Weighted cluster bounds for the Kondo lattice model on the tetragonal lattice of chains at n = 4/5

Spin-½ electrons move on an infinite three-dimensional lattice. Each site i also has a localized spin ½, labelled i′. The bond vectors, in the lattice basis, are of two types:
  α (chains): (1,0,0), with t = 1
  β (between chains): (0,1,0), (0,0,1), with t = 0.7
Each site has six bonds.

  H = −Σ_bonds t T_ij + Σ_sites J_K S_i·S_i′,

with T_ij = Σ_σ (c†_iσ c_jσ + h.c.), n_i = n_i↑ + n_i↓ and S_i the spin at i. Here J_K = −8. There are n = 4/5 electrons per site, and e is the ground-state energy per site. How well do clusters of 2 to 6 sites, and stars, bound e from below?

Bounds are rounded outwards (lower ones down, upper ones up), and levels are rounded down unless marked “about”. Unless stated otherwise, gaps and percentages come from the printed numbers.

Single bonds. Sharing each site's terms equally among its bonds writes H − μ Σ n_i, with μ = −3.6, as a sum of two-site operators h.
  α, 1 per cell: h = −T_12 − (4/3)(S_1·S_1′ + S_2·S_2′) + 0.6(n_1 + n_2). With N = 0 to 4 electrons the lowest levels are 0, −11/15, −0.9977, 7/15 and 2.4.
  β, 2 per cell: h = −0.7 T_12 − (4/3)(S_1·S_1′ + S_2·S_2′) + 0.6(n_1 + n_2). The levels are 0, −13/30, −0.4419, 23/30 and 2.4.
A cell has ⟨Σ n_i⟩ = 0.8, so e ≥ −0.9977 + 2 × (−0.4419) − 3.6 × 0.8 = −4.7615.

Stars. Give each site its own terms, with μ = −1, and half of each of its bonds. Its neighbours then enter through a single orbital 2, with hopping ½√(Σt²).
  Σt² = 2 × 1² + 4 × 0.7², so h = −√0.99 T_12 − 8 S_1·S_1′ + n_1, with lowest levels 0, −0.5 − 0.2√31 ≥ −1.6136, −2.1089, −1.3 and 2 for N = 0 to 4.
So e ≥ −2.1089 − 1 × 0.8 = −2.9089.

Upper bounds come from trial states. Uncorrelated sites, filled at random so as to minimize just the on-site terms, have energy −1.6. A Fermi sea among frozen local spins (hardly any net spin) gives e ≤ −2.3823. Separate rods holding 1/2 of the bonds, in matrix-product states of bond dimension 50, give e ≤ −2.2751. A gap is the distance from a lower bound to −2.3823, relative to the energy −1.6 + 2.3823 = 0.7823 gained over the uncorrelated sites.

Anderson's clusters. Averaging a ground state over the lattice's symmetries keeps its energy and gives equivalent terms equal means. So if a cluster operator h has the same total coefficient, for each type of term, as one cell of H − μ Σ n_i, then e − 0.8μ = ⟨h⟩, which is at least the lowest level λ of h over all sectors of particle number and Sᶻ. Each bound has its own best μ, and a cluster's means refer to a mixture of the lowest states of h with the right density. The table gives the lower bound on e when each total is shared equally, and when the shares are optimized. Sites are named by position, so 100 is the site at (1,0,0).
row | sites | shape | bonds | largest sector | equal weights | optimized | gap | seconds
(a) | 000 001 100 | path | 1α 1β | 56 | −4.1581 | −4.0366 | 211% | <0.1
(b) | 000 001 100 101 | 4-ring | 2α 2β | 346 | −3.4704 | −3.4704 | 139% | 0.1
(c) | 010 100 110 210 | star | 2α 1β | 346 | −4.0365 | −3.7535 | 175% | 0.3
(d) | 000 001 100 101 200 | 4-ring, one dangling site | 3α 2β | 2252 | −3.6878 | −3.4602 | 138% | 6
(e) | 011 101 110 111 211 | star | 2α 2β | 2252 | −3.4895 | −3.2532 | 111% | 2
(f) | 000 001 100 101 200 201 | two 4-rings | 4α 3β | 15184 | −3.4458 | −3.4100 | 131% | 46
(g) | 011 101 110 111 112 211 | star | 2α 3β | 15184 | −3.2796 | −3.0305 | 83% | 82
With equal weights (d) and (e) each lose to some smaller cluster. Optimized, (e) with 5 sites beats every equal-weight row. At equal size, optimized (e) beats (d) and (g) beats (f) despite having fewer bonds. No row reaches the star bound.

Number the sites as listed, from 1. Row (a) has bonds α 13, β 12. Its optimized weights, at μ = −1.78, round to
  h = −T_13 − 1.4 T_12 − 5.51 S_1·S_1′ − 1.67 S_2·S_2′ − 0.82 S_3·S_3′ + 1.2 n_1 + 0.5 n_2 + 0.08 n_3.
With 0, 1, 2, … electrons the lowest levels are about 0.00, −1.81, −2.613, −2.613, −2.18, −0.05, 3.56. The proved minimum gives e ≥ −2.6132 − 1.78 × 0.8 = −4.0372. A separate certificate, not shown, has less rounded coefficients, and its own minimum over all particle numbers gives −4.0366.

Row (c) has bonds α 13 34, β 23. Its optimized weights, at μ = −2.04, round to
  h = −(T_13 + T_34)/2 − 1.4 T_23 − 0.29(S_1·S_1′ + S_4·S_4′)/2 − 2.69 S_2·S_2′ − 5.02 S_3·S_3′ − 0.02(n_1 + n_4)/2 + 0.74 n_2 + 1.32 n_3.
The levels are about 0.00, −1.51, −2.076, −2.121, −2.122, −2.06, −1.84, 0.47, 4.08. The proved minimum gives e ≥ −2.1219 − 2.04 × 0.8 = −3.7539. A separate certificate with less rounded coefficients gives −3.7535.

Row (e) has bonds α 14 45, β 24 34. In its certificate, at μ = −1.33, h is the sum over rows of the coefficient times the average of the operators.
operators | equal share | mean at equal shares (uncertified) | optimized coefficient, rounded
S_i·S_i′, total −8:
  S_1·S_1′, S_5·S_5′ | 2/5 | 0.21 | −0.14
  S_2·S_2′, S_3·S_3′ | 2/5 | 0.13 | −1.16
  S_4·S_4′ | 1/5 | 0.09 | −6.7
n_i, total 1.33:
  n_1, n_5 | 2/5 | 0.91 | 0.03
  n_2, n_3 | 2/5 | 0.64 | 0.27
  n_4 | 1/5 | 0.91 | 1.03
The terms that leave no choice add −(T_14 + T_45)/2 − 1.4(T_24 + T_34)/2.
The levels are about 0.00, −1.58, −2.187, −2.189, −2.190, −2.188, −2.156, −2.05, −1.77, −0.54, 2.66. The proved minimum gives e ≥ −2.1898 − 1.33 × 0.8 = −3.2538. A separate certificate with less rounded coefficients gives −3.2532. Equal weights let ⟨n_4⟩ exceed ⟨n_2⟩ by 0.27, and the optimum brings both to about 0.80.

Reweighting (e) gains 0.2363, or 21% of its gap at equal weights. By the unrounded bounds of separate runs, reweighting only S_i·S_i′ gives 59% of that gain and only n_i gives 9%.

The gap 0.8709 of (e) splits among the terms of H by the difference of their uncertified means:
term | coefficient per site | mean in the bound | in the best trial state | part of the gap
T_ij on α bonds | −1 | 0.7325 | 0.5862 | 0.146
T_ij on β bonds | −1.4 | 0.9416 | 0.3796 | 0.787
S_i·S_i′ | −8 | 0.1503 | 0.1581 | −0.062

Result: −2.9089 ≤ e ≤ −2.3823, a gap of 67%. The lower bound comes from the stars, as worked above.